Is there a gap in a qubit chain with the moves 0101 ↔ 1100 and 0111 ↔ 1011?

Each site of an infinite chain has the states |0⟩, |1⟩, and H = Σhᵢ, where hᵢ acts on 4 consecutive sites as P₁ + P₂ + P₃, with orthogonal projectors on
P₁: |0101⟩ − |1100⟩
P₂: 2|0111⟩ − |1011⟩
P₃: the span of |0010⟩, |0110⟩
Bound Δ, the infimum of the positive spectrum over all finite defects and domain walls between zero-energy states.

All bounds are rounded outwards (lower ones down, upper ones up). The percentage width comes from the printed bounds, as does the percentage after “at least”, which is rounded down.

The moves conserve the count N(1). Up to period 3, the repeating patterns on which no term acts are 0 and 1.

Upper bounds. H maps a finite defect in such patterns only to other shapes and positions of it, and any positive level among these is at least Δ (z is the Bloch phase per step, tried at ±1). A search of hundreds of defects for low levels gave these examples:
- …000 10011 000… and …000 1000101 000… form a closed class, which stays in place. On it 2H = [[5,−1], [−1,5]]. Here the lowest level is 2.
- …000 1 000… cannot move. On it H = 1.
- …111 0 111… only hops, in steps of 1. On it 5H = 5 − 2z − 2z⁻¹. At z = 1 this is 1/5.

On 5 sites, h₁+h₂ splits the strings on which it acts into connected classes:
00010 (and 4 more with this spectrum): 1
00101 01100: [[3,−1], [−1,3]]/2, eigenvalues 1, 2
00111 01011 11001: [[8,−4,0], [−4,7,−5], [0,−5,5]]/10, characteristic polynomial x(10x² − 20x + 9), eigenvalues 0, (10 − √10)/10, (10 + √10)/10
01010 11000 (and 1 more with this spectrum): [[1,−1], [−1,1]]/2, eigenvalues 0, 1
01110 10110: [[4,−2], [−2,6]]/5, characteristic polynomial 5x² − 10x + 4, eigenvalues (5 − √5)/5, (5 + √5)/5
01111 10111 11011: [[4,−2,0], [−2,5,−2], [0,−2,1]]/5, eigenvalues 0, 3/5, 7/5

On 7 sites, h₁+h₂+h₃+h₄ has these lowest classes:
the 9 strings connected to 0011101: eigenvalues 0.119, 0.611, 0.677, 1.04, …
the 11 strings connected to 0011111: eigenvalues 0.0242, 0.208, 0.499, 0.650, …
0100111 0101011 0111001 1000111 1001011 1011001 1100011: [[8,−4,0,0,0,0,0], [−4,12,−5,0,0,0,−5], [0,−5,13,0,0,−4,0], [0,0,0,8,−4,0,0], [0,0,0,−4,17,−5,0], [0,0,−4,0,−5,17,0], [0,−5,0,0,0,0,5]]/10, characteristic polynomial 500x⁷ − 4000x⁶ + 12775x⁵ − 20900x⁴ + 18655x³ − 8870x² + 1966x − 128, eigenvalues 0.105, 0.600, 0.685, 0.931, …
0111101 1011101 1101101: [[4,−2,0], [−2,5,−2], [0,−2,6]]/5, eigenvalues 2/5, 1, 8/5
0111110 1011110 1101110 1110110: [[4,−2,0,0], [−2,5,−2,0], [0,−2,5,−2], [0,0,−2,6]]/5, characteristic polynomial 125x⁴ − 500x³ + 685x² − 370x + 64, eigenvalues 0.330, 0.733, 1.27, 1.67
0111111 1011111 1101111 1110111 1111011: [[4,−2,0,0,0], [−2,5,−2,0,0], [0,−2,5,−2,0], [0,0,−2,5,−2], [0,0,0,−2,1]]/5, characteristic polynomial x(25x² − 40x + 11)(25x² − 60x + 31), eigenvalues 0, (4 − √5)/5, (6 − √5)/5, (4 + √5)/5, (6 + √5)/5

Lower bounds. Let εₘ be the least nonzero level of m consecutive terms with open ends. Terms more than 3 apart commute, so their products are ≥ 0, and ‖h‖ ≤ 1. Squaring the block and adding its translates, as Knabe did, then gives Δ ≥ (mεₘ − 3²)/(m − 3), which no length below makes positive. More flexibly, a semidefinite program makes Σᵢⱼhᵢhⱼ/(m − |i − j|) − γΣhᵢ/m + Y⊗1 − 1⊗Y ≥ 0 on the block, where Y acts on the excited states of m − 1 terms, within each class of strings that they connect. Over all translates Y cancels and only distant products are missing, so H² ≥ γH and Δ ≥ γ.
m | largest matrix | εₘ ≥ | in the class of | unknowns in Y | γ | seconds
4 | 11 | 0.0241 | 0011111 | 75 | fails (≈ −0.35) | 0.08
5 | 22 | 0.0242 | 00111111 | 281 | 0.199999 | 0.6
6 | 38 | 0.0248 | 001111111 | – | not run | 0.08
7 | 76 | 0.0248 | 0011111111 | – | not run | 0.1
8 | 136 | 0.0248 | 00111111111 | – | not run | 0.3
9 | 262 | 0.0248 | 001111111111 | – | not run | 0.6

What mattered at m = 5. Each version of that inequality is limited by a worst block state (uncertified), whose products at distance 0, 1, … add up to about the best γ, in units of its energy. With Y = 0 it has <1, 48, <1, 18, 34% of its energy on successive terms, whereas Y forces equal shares.
version | % of its energy in the leading parts of h | products by distance | γ
Y = 0 | P₂: 50, P₁: 49, P₃: 1 | 1.000, −0.075, −0.640, −1.255, 0.002 | none
no products beyond distance 3 | P₂: 100 | 1.000, −0.800, ≈0, ≈0 | 0.199999
full | P₂: 100 | 1.000, −0.800, ≈0, ≈0, ≈0 | 0.199999

So 0.199999 ≤ Δ ≤ 1/5, a width of under 0.001% of the upper bound. The level ε₉ ≤ 0.0249, with ≈0, ≈0, ≈0, 1, <1, 46, 1, 28, 24% of its energy on successive terms, lies at least 87% below Δ: the ends put it inside the bulk gap.